H₅⁴⁺ as an irregular planar cluster: a lower bound from the local energy, built term by term

An electron moves around these fixed nuclei, with positions (x, y, z) in bohr:
  1: charge 1 at (−1.5, 0.3, 0)
  2: charge 1 at (−0.3, −0.7, 0)
  3: charge 1 at (−0.1, 0.4, 0)
  4: charge 1 at (0.7, −0.6, 0)
  5: charge 1 at (1.1, 0.6, 0)
E is the ground-state energy. In atomic units, without the constant repulsion between the nuclei, H = −∇²/2 + V, where V is the sum over the nuclei of −(charge)/(distance from the nucleus). Write Δ for ∇².
A variational calculation with many Gaussians gives E ≈ −3.7420 (computed). The task is to prove a lower bound without a basis set.

Terms that are alike share a coefficient, and are written as sums:
  Σ is over all the nuclei
  Σ_A is over nucleus 1
  Σ_B is over nucleus 2
  Σ_C is over nucleus 3
  Σ_D is over nucleus 4
  Σ_F is over nucleus 5
  Σ_K is over the pair (2, 4), 1.0 apart
  Σ_M is over the pair (3, 5), 1.2 apart
  Σ_N is over the pair (4, 5), 1.3 apart
  Σ_O is over the pair (3, 4), 1.3 apart
  Σ_P is over the pair (1, 3), 1.4 apart
Inside a sum, a is the electron's distance from the first nucleus and b from the second. So |∇a| = 1 and Δa = 2/a, and c = ∇a·∇b is the cosine of the angle between the directions to the two nuclei. Also r² = x² + y² + z².

The local energy of φ = exp(−S) is
  W = Hφ/φ = V + ΔS/2 − |∇S|²/2.
For any state ψ, integration by parts gives ⟨ψ|H − W|ψ⟩ = ∫|∇ψ − ψ∇φ/φ|²/2 ≥ 0, so E ≥ inf W (Barta's inequality). Here S must be finite inside the region. It may have cusps, but no kink across a surface, which would add a delta function to W. W is concave in the coefficients of S, so optimizing them is a convex problem with one constraint for each configuration, and only a few constraints are active. Adding a multiple of f to S changes W at the rate Δf/2 − ∇S·∇f. It can raise the best bound by at most its coefficient times the sum of these rates, weighted by the active constraints' Lagrange multipliers. Limits are for ε → 0⁺. Where W diverges, the constraint is that its leading coefficient is not negative, and the rates are those of that coefficient. The rates use the printed coefficients. Multipliers and optimized values are only computed. The multipliers add up to 1, apart from those where W diverges, and negligible ones are left out. “Proved” means that W ≥ the bound was verified for all configurations by interval arithmetic on boxes, with 1/r as a coordinate far away, and with each pole bounded through its coefficient. Proved bounds are rounded down, and the gaps and their percentages come from the bounds and E as printed.

Start with S = α Σ_A(a) + β Σ_B(a) + γ Σ_C(a) + δ Σ_D(a) + η Σ_F(a), a product of orbitals on all the nuclei. W's poles at the nuclei must not be negative, so α ≥ 1, β ≥ 1, γ ≥ 1, δ ≥ 1 and η ≥ 1. But far away all the ∇a are parallel, so |∇S|² tends to at least 25, and the best bound is only −25/2. S needs each cusp only near its own nucleus.

Each new term comes from a scan of simple ones, with additive constants sized from the variational calculation. Every candidate in turn is added, with all the coefficients roughly optimized, and one is picked by how close its bound comes to the computed E, with a penalty for a long formula. The other candidates shown are sampled afterwards, favouring those that gain, but leaving out any that beat it or nearly tie. Pairs of the candidates shown are tried too, though some may be skipped. A pair is kept only if it looks clearly better than those tried that include the term picked and have no tiny coefficient. The search also tries dropping a term that it added earlier. These tries are reported only when they are adopted.

Round 1. About 390 candidates are tried for a term ζf, including these:
  f = Σ_C(ln(2 + a²)), Δf = Σ_C(6/(2 + a²) − 4a²/(2 + a²)²).
  f = Σ_P((a − b)²/(a + b)²), Δf = Σ_P(4(a − b)/(a(a + b)²) − 4(a − b)/(b(a + b)²) + 4(1 − c)/(a + b)² − 4(a − b)²/(a(a + b)³) − 4(a − b)²/(b(a + b)³) + 12(1 + c)(a − b)²/(a + b)⁴).
  f = Σ_K(b/(0.3 + a)), Δf = Σ_K(2/(b(0.3 + a)) − 2b/(a(0.3 + a)²) − 2c/(0.3 + a)² + 2b/(0.3 + a)³).
  f = z²/(0.2 + r²), Δf = 2/(0.2 + r²) − 14z²/(0.2 + r²)² + 8r²z²/(0.2 + r²)³.
  f = x²y²/(0.5 + r²)², Δf = 2x²/(0.5 + r²)² + 2y²/(0.5 + r²)² − 44x²y²/(0.5 + r²)³ + 24r²x²y²/(0.5 + r²)⁴.
  f = ln(Σ(exp(−1.2a))), for which, with m for the sum, ∇m = Σ((−1.2 exp(−1.2a))∇a), Δm = Σ((1.44 − 2.4/a) exp(−1.2a)) and Δf = Δm/m − |∇m|²/m².
  f = Σ_P(ln(a + b)), Δf = Σ_P(2/(a(a + b)) + 2/(b(a + b)) − 2(1 + c)/(a + b)²).
With all the coefficients optimized again:
  f | best ζ | bound
  Σ_C(ln(2 + a²)) | no gain (meaning under about 1% of what is left to gain)
  Σ_P((a − b)²/(a + b)²) | −0.89 | −7.34
  Σ_K(b/(0.3 + a)) | −0.21 | −8.94
  z²/(0.2 + r²) | no gain
  x²y²/(0.5 + r²)² | no gain
  ln(Σ(exp(−1.2a))) | −1.3 | −3.89
  Σ_P(ln(a + b)) | 4.4 | −11.45
Keep ln(Σ(exp(−1.2a))), so that S = α Σ_A(a) + β Σ_B(a) + γ Σ_C(a) + δ Σ_D(a) + η Σ_F(a) + ζ ln(Σ(exp(−1.2a))).
With ζ = −1.35, η = 0.004, δ = 0.14, γ = 0.3, β = 0.16 and α = −0.01, E ≥ −3.896 is proved, which leaves a gap of 0.15 to the computed E.
At the optimum, the active constraints are:
  (1) (0.17, −0.06, 0.57), 0.78 from nucleus 3: multiplier 0.53
  (2) (−0.17, 0.84, 0), 0.45 from nucleus 3: multiplier 0.24
  (3) (−0.5, −0.87, 0), 0.26 from nucleus 2: multiplier 0.14
  (4) (0.94, −0.64, 0), 0.24 from nucleus 4: multiplier 0.09

Round 2. About 310 candidates are tried for a term κf, including these:
  f = Σ_K(ln(a² + b²)), Δf = Σ_K(12/(a² + b²) − 4a²/(a² + b²)² − 4b²/(a² + b²)² − 8abc/(a² + b²)²).
  f = 1/Σ(1/(0.5 + a)), for which, with m for the sum, ∇m = Σ((−1/(0.5 + a)²)∇a), Δm = Σ(2/(0.5 + a)³ − 2/(a(0.5 + a)²)) and Δf = 2|∇m|²/m³ − Δm/m².
  f = √(2 + r²), Δf = 3/√(2 + r²) − r²/((2 + r²)√(2 + r²)).
  f = Σ_C(a²/(3 + a)), Δf = Σ_C(6/(3 + a) − 6a/(3 + a)² + 2a²/(3 + a)³).
  f = Σ_O((a − b)³), Δf = Σ_O(−6a²/b + 30a + 6b²/a − 30b − 12ac + 12bc).
  f = Σ_N(a/(a + b)), Δf = Σ_N(2/(a(a + b)) − 2(2 + c)/(a + b)² − 2a/(b(a + b)²) + 4a(1 + c)/(a + b)³).
With all the coefficients optimized again:
  f | rates at (1), (2), (3), (4) | weighted sum | best κ | bound
  Σ_K(ln(a² + b²)) | −0.015, −1.7, −1.0, −1.2 | −0.66 | −0.011 | −3.885
  1/Σ(1/(0.5 + a)) | −0.0443, −0.0709, 0.146, 0.210 | −0.0012 | no gain
  √(2 + r²) | 0.41, −0.12, −0.33, −0.46 | 0.10 | 1.0 | −3.829
  Σ_C(a²/(3 + a)) | 0.26, 0.32, −0.42, −0.51 | 0.11 | 0.54 | −3.855
  Σ_O((a − b)³) | −1.09, 6.54, 0.295, −13.8 | −0.21 | no gain
  Σ_N(a/(a + b)) | −0.020, −0.16, −0.031, 0.92 | 0.029 | no gain
Keep √(2 + r²), so that S = α Σ_A(a) + β Σ_B(a) + γ Σ_C(a) + δ Σ_D(a) + η Σ_F(a) + ζ ln(Σ(exp(−1.2a))) + κ√(2 + r²).
With κ = 1, ζ = −1.67, η = −0.13, δ = −0.06, γ = −0.038, β = −0.07 and α = −0.15, E ≥ −3.833 is proved, which leaves a gap of 0.091.
At the optimum, the active constraints are:
  (1) (−0.69, −0.98, 0), 0.48 from nucleus 2: multiplier 0.42
  (2) (0.46, 0.06, 0), 0.66 from nucleus 3: multiplier 0.38
  (3) (1.27, −0.56, 0), 0.57 from nucleus 4: multiplier 0.1
  (4) (−0.23, 0.65, 0), 0.28 from nucleus 3: multiplier 0.1

Round 3. About 310 candidates are tried for a term νf, including these:
  f = Σ_M(ab/(0.3 + a + b)), Δf = Σ_M(2a/(b(0.3 + a + b)) + 2b/(a(0.3 + a + b)) + 2c/(0.3 + a + b) − 2a(2 + c)/(0.3 + a + b)² − 2b(2 + c)/(0.3 + a + b)² + 4ab(1 + c)/(0.3 + a + b)³).
  f = Σ_K(1/(0.5 + ab)), Δf = Σ_K(−2a/(b(0.5 + ab)²) − 2b/(a(0.5 + ab)²) − 2c/(0.5 + ab)² + 2a²/(0.5 + ab)³ + 2b²/(0.5 + ab)³ + 4abc/(0.5 + ab)³).
  f = Σ_M(ln(a² + b²)), Δf = Σ_M(12/(a² + b²) − 4a²/(a² + b²)² − 4b²/(a² + b²)² − 8abc/(a² + b²)²).
  f = z²/(0.5 + r²), Δf = 2/(0.5 + r²) − 14z²/(0.5 + r²)² + 8r²z²/(0.5 + r²)³.
  f = ln(Σ(1/(2 + a)²)), for which, with m for the sum, ∇m = Σ((−2/(2 + a)³)∇a), Δm = Σ(6/(2 + a)⁴ − 4/(a(2 + a)³)) and Δf = Δm/m − |∇m|²/m².
With all the coefficients optimized again:
  f | rates at (1), (2), (3), (4) | weighted sum | best ν | bound
  Σ_M(ab/(0.3 + a + b)) | −0.72, 0.32, −0.29, 0.84 | −0.13 | −0.022 | −3.827
  Σ_K(1/(0.5 + ab)) | 1.7, −0.27, 1.6, 0.71 | 0.84 | 0.0062 | −3.826
  Σ_M(ln(a² + b²)) | −1.6, 4.5, −1.4, 0.36 | 0.93 | 0.0029 | −3.828
  z²/(0.5 + r²) | 0.52, 1.4, 0.41, 1.0 | 0.89 | 0.022 | −3.812
  ln(Σ(1/(2 + a)²)) | 0.45, −0.43, 0.50, −0.26 | 0.050 | 0.48 | −3.813
Keep z²/(0.5 + r²), so that S = α Σ_A(a) + β Σ_B(a) + γ Σ_C(a) + δ Σ_D(a) + η Σ_F(a) + ζ ln(Σ(exp(−1.2a))) + κ√(2 + r²) + νz²/(0.5 + r²).
With ν = 0.02, κ = 1.07, ζ = −1.7, η = −0.15, δ = −0.067, γ = −0.065, β = −0.096 and α = −0.16, E ≥ −3.815 is proved, which leaves a gap of 0.073.

So far, S = −0.16 Σ_A(a) − 0.096 Σ_B(a) − 0.065 Σ_C(a) − 0.067 Σ_D(a) − 0.15 Σ_F(a) − 1.7 ln(Σ(exp(−1.2a))) + 1.07√(2 + r²) + 0.02z²/(0.5 + r²)
gives E ≥ −3.815. The gap is 2.0% of the binding energy, −E.

The search went further. Those steps are left out, as each gained little or was not proved, but they did lead to a better bound. The best one proved is E ≥ −3.796, which leaves a gap of 0.054, and comes from
  S = −0.28 Σ_A(a) − 0.17 Σ_B(a) − 0.119 Σ_C(a) − 0.209 Σ_D(a) − 0.249 Σ_F(a) − 2.19 ln(Σ(exp(−1.2a))) + 1.3√(2 + r²) + 0.03z²/(0.5 + r²) + 0.17 ln(2 Σ_A(exp(−2a)) + Σ_B(exp(−2a)) + Σ_C(exp(−2a)) + Σ_D(exp(−2a)) + Σ_F(exp(−2a))) + 0.09 Σ_N(a/(1 + b)).